Three lower bounds compared for a quadratic-plus-sextic potential in four dimensions

(a) A particle in four dimensions has H = −∇² + V with V = 2r⁶ + 2r² (ħ²/2m = 1). E₀ is its lowest energy. Bound E₀ by a solvable potential, by a factorization and by Temple's inequality.
(b) As in (a), with V = 2r⁶ + 9r².

Bounds are rounded outwards (lower ones down, upper ones up), and energy variances are rounded up. Gaps, percentages and ratios of misses come from the rounded numbers as printed.

(a) The ground state has no node, so work among radial states. Here ∇²ψ = ψ″ + 3ψ′/r, with weight r³.

The harmonic potential V₀ = 25r²/4 has levels eₙ = (5/2)(4n + 4). Since
  V − V₀ + 5/2 = 2r⁶ − 17r²/4 + 5/2 = 2r²(r² − 1)² + 4(r² − 25/32)² + 15/256 ≥ 0
min–max gives E₀ ≥ 10 − 5/2 = 15/2.

For real W(r), integrating ‖ψ′ + Wψ‖² by parts gives H = A†A + U, with A = d/dr + W and U = V + div W − W², where div W = W′ + 3W/r (it is enough to treat ψ that vanish near r = 0). As A†A ≥ 0, E₀ ≥ inf U, and a number lies under U if the difference can be written with no negative term. With W = br² + a, U = 2r⁶ − b²r⁴ + (2 − 2ab)r² + 5br − a² + 3a/r, and inf U is largest near a = 0.694 and b = 2.21. For W = 89r²/40 + 27/40,
  div W = 89r/8 + 81/(40r) and W² = 7921r⁴/1600 + 2403r²/800 + 729/1600
  U = 2r⁶ − 7921r⁴/1600 − 803r²/800 + 89r/8 − 729/1600 + 81/(40r)
  r(U − 103/12) = 2r⁷ − 7921r⁵/1600 − 803r³/800 + 89r²/8 − 43387r/4800 + 81/40 = (r − 1/2)²[(r − 9/8)²(2r³ + 13r²/2 + 13829r/1600 + 33727/6400) + 2(r − 4/5)² + 2711r/102400 + 29201/409600] + 377r/76800 + 253/12800 ≥ 0
so E₀ ≥ 103/12 > 8.58.

Let E₁ be the next level in this sector. The harmonic potential V₀ = 9r² has levels eₙ = 3(4n + 4). Since
  V − V₀ + 41/8 = 2r⁶ − 7r² + 41/8 = (r² − 1)²(2r² + 2) + 2(r² − 5/4)² ≥ 0
min–max gives E₁ ≥ 24 − 41/8 = 151/8. If E₁ ≥ ρ, then (H − E₀)(H − ρ) ≥ 0, so a state of mean energy η < ρ and variance σ² gives Temple's bounds η − σ²/(ρ − η) ≤ E₀ ≤ η.

For ψ = φ = e^(−5r²/3), (H − 40/3)ψ = (2r⁶ − 82r²/9)φ. Averaging over the normalized φ², ⟨rⁿ⁺²⟩/⟨rⁿ⟩ = 3(n + 4)/20, so ⟨r²⟩ = 3/5, ⟨r⁴⟩ = 27/50, ⟨r⁶⟩ = 81/125, ⟨r⁸⟩ = 243/250 and ⟨r¹²⟩ = 45927/12500. Then
  (ψ, (H − 40/3)ψ) = ⟨2r⁶ − 82r²/9⟩ = 162/125 − 82/15 = −1564/375
  ‖(H − 40/3)ψ‖² = ⟨4r¹² − 328r⁸/9 + 6724r⁴/81⟩ = 45927/3125 − 4428/125 + 3362/75 = 225931/9375
so η = 40/3 − 1564/375 = 3436/375 and σ² = 225931/9375 − (1564/375)² < 6.71. Thus E₀ ≥ 3436/375 − 6.71/(151/8 − 3436/375) > 8.47.

So 8.58 ≤ E₀ ≤ 9.17, a gap of 6.6% of the zero-point energy. Numerically (uncertified) E₀ ≈ 8.906. On the same scale the lower bounds 7.50, 8.58 and 8.47 miss it by 16%, 3.7% and 4.9%, and the upper by 3.0%. Here the factorization comes 0.436/0.326 ≈ 1.3 times closer than Temple's inequality.

(b) The harmonic potential V₀ = 49r²/4 has levels eₙ = (7/2)(4n + 4). Since
  V − V₀ + 8/5 = 2r⁶ − 13r²/4 + 8/5 = 2r²(r² − 3/4)² + 3(r² − 35/48)² + 19/3840 ≥ 0
min–max gives E₀ ≥ 14 − 8/5 = 62/5.

With W = br³ + ar, U = (2 − b²)r⁶ − 2abr⁴ + (−a² + 6b + 9)r² + 4a, and inf U is largest near a = 3.24 and b = 0.458. For W = 5r³/12 + 13r/4,
  div W = 5r²/2 + 13 and W² = 25r⁶/144 + 65r⁴/24 + 169r²/16
  U = 263r⁶/144 − 65r⁴/24 + 15r²/16 + 13
  U − 517/40 = 263r⁶/144 − 65r⁴/24 + 15r²/16 + 3/40 = (263/144)r²(r² − 3/4)² + (1/32)(r² − 23/16)² + 427/40960 ≥ 0
so E₀ ≥ 517/40 = 12.925.

The harmonic potential V₀ = 16r² has levels eₙ = 4(4n + 4). Since
  V − V₀ + 31/6 = 2r⁶ − 7r² + 31/6 = 2r²(r² − 1)² + 4(r² − 9/8)² + 5/48 ≥ 0
min–max gives E₁ ≥ 32 − 31/6 = 161/6.

For ψ = φ = e^(−2r²), (H − 16)ψ = (2r⁶ − 7r²)φ. Averaging over the normalized φ², ⟨rⁿ⁺²⟩/⟨rⁿ⟩ = (n + 4)/8, so ⟨r²⟩ = 1/2, ⟨r⁴⟩ = 3/8, ⟨r⁶⟩ = 3/8, ⟨r⁸⟩ = 15/32 and ⟨r¹²⟩ = 315/256. Then
  (ψ, (H − 16)ψ) = ⟨2r⁶ − 7r²⟩ = 3/4 − 7/2 = −11/4
  ‖(H − 16)ψ‖² = ⟨4r¹² − 28r⁸ + 49r⁴⟩ = 315/64 − 105/8 + 147/8 = 651/64
so η = 16 − 11/4 = 53/4 and σ² = 651/64 − (11/4)² = 167/64. Thus E₀ ≥ 53/4 − (167/64)/(161/6 − 53/4) = 34055/2608 > 13.057.

So 13.057 ≤ E₀ ≤ 13.250, a gap of 1.5% of the zero-point energy. Numerically (uncertified) E₀ ≈ 13.1507. On the same scale the lower bounds 12.400, 12.925 and 13.057 miss it by 5.7%, 1.7% and 0.71%, and the upper by 0.76%. Here Temple's inequality comes 0.2257/0.0937 ≈ 2.4 times closer than the factorization.